Effective mass along ∇x from the ground state's density, in a hexagonal lattice with plane group p6

In the infinite continuum, H = −∇² + (∇²√ρ)/√ρ has ground state √ρ, where

ρ = 1 + 0.5 C₁ + 0.2 C₂ + 0.2 C₃
C₁ = cos x + cos y + cos(x − y)
C₂ = cos(2x − y) + cos(x − 2y) + cos(x + y)
C₃ = cos(4x − y) + cos(3x − 4y) + cos(x + 3y)

The coordinates are the phases of the reciprocal basis vectors, in which ∇² = ∂x² + ∂x∂y + ∂y². For small k along ∇x the lowest band is φ|k|². Bound φ = m/m*, which is also a mean-field condensate's superfluid fraction at this density.

Bounds and percentage ranges are rounded outwards (lower limits down, upper ones up). Percentages come from the printed numbers.

For periodic u, the state √ρ exp(iκ(x + u)) has energy κ²J, where J = ⟨ρ|∇(x + u)|²⟩ is a mean over the cell. The best u is exact to order κ², so φ = min J. Subdivision and a term-by-term estimate prove 0.06 ≤ ρ ≤ 3.7, so φ ≥ 0.06. By Cauchy–Schwarz, any conserved current also gives a lower bound. A uniform one gives φ ≥ 1/⟨1/ρ⟩ ≥ 0.55. At fixed x, ρ averages to 1 + 0.5 cos x, so the best u(x) gives the harmonic mean of that, φ ≤ 0.87.

Any u has a residual r = ∇·ρ∇(x + u), and correcting it would lower J by exactly ⟨r (−∇·ρ∇)⁻¹ r⟩. Replacing ρ there by its extremes puts the minimum between J − R/0.06 and J − R/3.7, where R = ⟨r (−∇²)⁻¹ r⟩. These 38 waves are needed, with −∇²f = tf:

wave | t | mean square
f₁ = sin x | 1 | 1/2
f₂ = sin(x − y) | 1 | 1/2
f₃ = sin y | 1 | 1/2
f₄ = sin(2x − y) | 3 | 1/2
f₅ = sin(x + y) | 3 | 1/2
f₆ = sin(4x − y) | 13 | 1/2
f₇ = sin(3x − 4y) | 13 | 1/2
f₈ = sin(x + 3y) | 13 | 1/2
f₉ = sin(x − 2y) | 3 | 1/2
f₁₀ = sin 2x | 4 | 1/2
f₁₁ = sin(2x − 2y) | 4 | 1/2
f₁₂ = sin 2y | 4 | 1/2
f₁₃ = sin(3x − y) | 7 | 1/2
f₁₄ = sin(3x − 2y) | 7 | 1/2
f₁₅ = sin(2x + y) | 7 | 1/2
f₁₆ = sin(2x − 3y) | 7 | 1/2
f₁₇ = sin(x + 2y) | 7 | 1/2
f₁₈ = sin(x − 3y) | 7 | 1/2
f₁₉ = sin 3x | 9 | 1/2
f₂₀ = sin(3x − 3y) | 9 | 1/2
f₂₁ = sin 3y | 9 | 1/2
f₂₂ = sin(4x − 2y) | 12 | 1/2
f₂₃ = sin(3x + y) | 13 | 1/2
f₂₄ = sin 4x | 16 | 1/2
f₂₅ = sin(4x − 4y) | 16 | 1/2
f₂₆ = sin 4y | 16 | 1/2
f₂₇ = sin(5x − 2y) | 19 | 1/2
f₂₈ = sin(5x − 3y) | 19 | 1/2
f₂₉ = sin(3x − 5y) | 19 | 1/2
f₃₀ = sin(2x + 3y) | 19 | 1/2
f₃₁ = sin(5x − y) | 21 | 1/2
f₃₂ = sin(4x − 5y) | 21 | 1/2
f₃₃ = sin(x + 4y) | 21 | 1/2
f₃₄ = sin 5x | 25 | 1/2
f₃₅ = sin(6x − 2y) | 28 | 1/2
f₃₆ = sin(7x − 5y) | 39 | 1/2
f₃₇ = sin(5x + 2y) | 39 | 1/2
f₃₈ = sin(8x − 2y) | 52 | 1/2

∇x·∇C₁ = −f₁ − 0.5 f₂ − 0.5 f₃, ∇x·∇C₂ = −1.5 f₄ − 1.5 f₅ and ∇x·∇C₃ = −3.5 f₆ − f₇ − 2.5 f₈. So u = 0 has r = −0.5 f₁ − 0.25 f₂ − 0.25 f₃ − 0.3 f₄ − 0.3 f₅ − 0.7 f₆ − 0.2 f₇ − 0.5 f₈ and R = 0.5²×(1/2)/1 + 0.25²×(1/2)/1 + 0.25²×(1/2)/1 + 0.3²×(1/2)/3 + 0.3²×(1/2)/3 + 0.7²×(1/2)/13 + 0.2²×(1/2)/13 + 0.5²×(1/2)/13 ≈ 0.2475, giving −3.13 ≤ φ ≤ 0.94, which gains nothing from below. Next vary u in f₁, f₂, f₃ and f₆.

−∇·(C₁∇f₁) = (1/4) f₂ + (1/4) f₃ + (3/4) f₄ + (3/4) f₅ + f₁₀
−∇·(C₂∇f₁) = (1/4) f₂ + (1/4) f₃ + (1/2) f₁₁ + (1/2) f₁₂ + (5/4) f₁₃ + (5/4) f₁₅
−∇·(C₃∇f₁) = (5/4) f₁₃ + (3/4) f₂₁ + f₂₅ + (7/4) f₃₀ + (9/4) f₃₁
−∇·(C₁∇f₂) = (1/4) f₁ − (1/4) f₃ + (3/4) f₄ + (3/4) f₉ + f₁₁
−∇·(C₂∇f₂) = (1/4) f₁ − (1/4) f₃ + (1/2) f₁₀ − (1/2) f₁₂ + (5/4) f₁₄ + (5/4) f₁₆
−∇·(C₃∇f₂) = (5/4) f₁₆ + (3/4) f₁₉ − f₂₆ + (7/4) f₂₇ + (9/4) f₃₂
−∇·(C₁∇f₃) = (1/4) f₁ − (1/4) f₂ + (3/4) f₅ − (3/4) f₉ + f₁₂
−∇·(C₂∇f₃) = (1/4) f₁ − (1/4) f₂ + (1/2) f₁₀ − (1/2) f₁₁ + (5/4) f₁₇ − (5/4) f₁₈
−∇·(C₃∇f₃) = (5/4) f₁₇ − (3/4) f₂₀ + f₂₄ − (7/4) f₂₉ + (9/4) f₃₃
−∇·(C₁∇f₆) = (19/4) f₁₃ + (21/4) f₁₉ + 6 f₂₂ + 7 f₂₄ + (31/4) f₂₇ + (33/4) f₃₁
−∇·(C₂∇f₆) = (7/2) f₁₀ + (17/4) f₁₄ + (23/4) f₂₃ + (29/4) f₂₈ + (35/4) f₃₄ + (19/2) f₃₅
−∇·(C₃∇f₆) = (13/4) f₇ + (13/4) f₈ + (39/4) f₃₆ + (39/4) f₃₇ + 13 f₃₈

With coefficients c₁, c₂, c₃ and c₆, J = 1 + 0.5 c₁ + 0.25 c₂ + 0.25 c₃ + 0.7 c₆ + 0.5 c₁² + 0.175 c₁c₂ + 0.175 c₁c₃ + 0.5 c₂² − 0.175 c₂c₃ + 0.5 c₃² + 6.5 c₆². Near its minimum, u = −0.43 f₁ − 0.21 f₂ − 0.21 f₃ − 0.05 f₆ has J ≈ 0.822 and
r = 0.0035 f₁ − 0.0015 f₂ − 0.0015 f₃ − 0.06 f₄ − 0.06 f₅ − 0.05 f₆ − 0.1675 f₇ − 0.4675 f₈ + 0.292 f₁₀ + 0.127 f₁₁ + 0.127 f₁₂ + 0.33375 f₁₃ + 0.095 f₁₄ + 0.1075 f₁₅ + 0.105 f₁₆ + 0.105 f₁₇ − 0.0525 f₁₈ + 0.16275 f₁₉ − 0.0315 f₂₀ + 0.0645 f₂₁ + 0.15 f₂₂ + 0.0575 f₂₃ + 0.217 f₂₄ + 0.086 f₂₅ − 0.042 f₂₆ + 0.26725 f₂₇ + 0.0725 f₂₈ − 0.0735 f₂₉ + 0.1505 f₃₀ + 0.39975 f₃₁ + 0.0945 f₃₂ + 0.0945 f₃₃ + 0.0875 f₃₄ + 0.095 f₃₅ + 0.0975 f₃₆ + 0.0975 f₃₇ + 0.13 f₃₈.
Then R ≈ 0.0490 (its largest parts being 22% from f₁₀, 17% from f₈ and 16% from f₁₃), so 0.00 ≤ φ ≤ 0.81. The best u has the symmetry of ∇x·∇ρ, and all such waves up to a cutoff give:

symmetrized waves in u | J ≤ | φ ≥ | φ ≤ | width/(1 − φ) | time
27 with t ≤ 13 | 0.78 | 0.45 | 0.77 | 127% | 1 ms
60 with t ≤ 31 | 0.757 | 0.682 | 0.756 | 29% | 2 ms
132 with t ≤ 73 | 0.750 | 0.738 | 0.750 | 4.8% | 1 ms
291 with t ≤ 157 | 0.7483 | 0.7465 | 0.7483 | 0.72% | 3 ms

So 1.3363 ≤ m*/m ≤ 1.3396. The table's percentages take 1 − φ as 0.2517. Second order in ρ − 1 gives 1 − 0.2475, which is provably too high, by 1.6% to 2.4% of 1 − φ.

Changing the modulation gives:

ρ | second order | certified φ
1 + 0.25 C₁ + 0.1 C₂ + 0.1 C₃ | 0.938 | [0.942, 0.943]
1 + 0.2 C₂ + 0.2 C₃ | 0.940 | [0.937, 0.938]
1 + 0.5 C₁ + 0.2 C₂ | 0.783 | [0.819, 0.820]